Local energies of the spin-(1, ½) XY two-leg ladder with rhombic anisotropy

Each cell n ∈ ℤ has spins aₙ and bₙ of lengths 1 and ½ (ħ = 1), and

H = Σₙ [−aˣₙaˣₙ₊₁ − bˣₙbˣₙ₊₁ − 0.25 (aʸₙaʸₙ₊₁ + bʸₙbʸₙ₊₁) + aˣₙbˣₙ + 0.25 aʸₙbʸₙ − 0.5 [(aˣₙ)² − (aʸₙ)²]].

Bound the ground-state energy per cell, e, by Barta's inequality with Jastrow functions.

Bounds are rounded outwards (lower ones down, upper ones and ⟨H⟩ up), but a fraction's decimal after ≈ is rounded to the nearest. Gaps come from the printed bounds.

Turning every aₙ by π about z leaves no positive off-diagonal element. The ground state is then nonnegative, so for any ψ > 0, e is an average of the local energy Hψ/ψ per cell over configurations, and at least its minimum. For spins of length s and z component m, put ψ = φ Π √binomial(2s, s + m). A step from m to m ± 1 then contributes s ∓ m in place of a square root. A pattern lists the sites in the order a₁, b₁, a₂, … and repeats. In patterns, +, 0 and − are m = 1, 0 and −1.

For φ = 1 the local energy is −1.8125 on +↑, −2.0625 on +↓, −1.6875 on 0↑, −1.875 on +↑0↑, −2.4375 on +↑−↑, −2.125 on +↓0↑ and −2.6875 on +↓−↑, and a search of all patterns finds nothing lower than −2.6875.

For φ = Πₙ u^((aᶻₙ)²), lowering aᶻₙ and lowering aᶻₙ₊₁ multiplies φ by u^(−2aᶻₙ − 2aᶻₙ₊₁ + 2); lowering aᶻₙ and raising aᶻₙ₊₁, by u^(−2aᶻₙ + 2aᶻₙ₊₁ + 2); lowering bᶻₙ and lowering bᶻₙ₊₁, by 1; lowering bᶻₙ and raising bᶻₙ₊₁, by 1; lowering aᶻₙ and lowering bᶻₙ, by u^(−2aᶻₙ + 1); lowering aᶻₙ and raising bᶻₙ, by u^(−2aᶻₙ + 1); lowering aᶻₙ twice, by 1 (with the values before the move).

pattern | local energy | at u = 7/6
+↑ | −0.6875 − 0.75u⁻² − 0.375u⁻¹ | −1.5599
+↓ | −0.6875 − 0.75u⁻² − 0.625u⁻¹ | −1.7742
0↑ | −0.1875 − 0.5u − u² | −2.1319
+↑+↓ | −0.8125 − 0.75u⁻² − 0.5u⁻¹ | −1.7921
+↓−↑ | −0.8125 − 1.25u⁻² − 0.625u⁻¹ | −2.2666
0↑0↓ | −0.3125 − 0.5u − u² | −2.2569

Each piece of the local energy depends on at most three consecutive spins, so a configuration is a path through overlapping words, and the lowest is a cycle. The table shows a few, including the lowest from a search of them all, the pattern +↓−↑, so e ≥ −1777/784 ≈ −2.2666.

A matrix-product state of bond dimension 16 gives e ≤ −2.01781. Each row below optimizes one factor for every product of z components of its type and of even degree. Distances count places in the order above. The factors printed above were simplified, so a row of the same type can do better. A gap is the distance to −2.01781 as a fraction of |e| ≈ 2.01781.

products | factors | e ≥ | gap | some lowest patterns | ⟨H⟩ in ψ | time
one site | 1 | −2.263 | 12% | +↓−↑, 0↑0↓ | −2.0087 | 0.01 s
pairs, distance ≤ 1 | 3 | −2.194 | 8.7% | +↑−↓, +↓−↑, 0↑0↓ | −2.004 | 0.04 s
pairs, distance ≤ 2 | 5 | −2.041 | 1.1% | +↑−↓, +↑+↑−↓−↓, +↑+↓−↓−↑ | −2.01772 | 0.04 s
pairs, distance ≤ 3 | 7 | −2.040 | 1.1% | +↓−↑, +↑+↓−↓, +↑+↑−↓−↓ | −2.01774 | 0.1 s
pairs, distance ≤ 4 | 9 | −2.034 | 0.80% | 0↑, +↑−↓, +↓−↑ | −2.01777 | 0.6 s
degree ≤ 4, distance ≤ 2 | 9 | −2.033 | 0.75% | +↑−↓, +↑+↓−↓−↑, +↑0↓−↓0↑ | −2.01771 | 0.07 s
degree ≤ 4, distance ≤ 3 | 19 | −2.029 | 0.55% | +↓−↑, 0↑0↓, +↑+↑−↓−↓ | −2.01776 | 0.5 s

So local energies and that state give −2.029 ≤ e ≤ −2.01781. The lower bound comes from the optimized factors of the row “degree ≤ 4, distance ≤ 3”, by a separate certificate that is not printed. For comparison, locally translation-invariant density matrices on six spins give e ≥ −2.01797 (0.5 s), a gap of 0.00016, which is 70 times narrower than the 0.01119 of local energies. Altogether, with those density matrices, −2.01797 ≤ e ≤ −2.01781.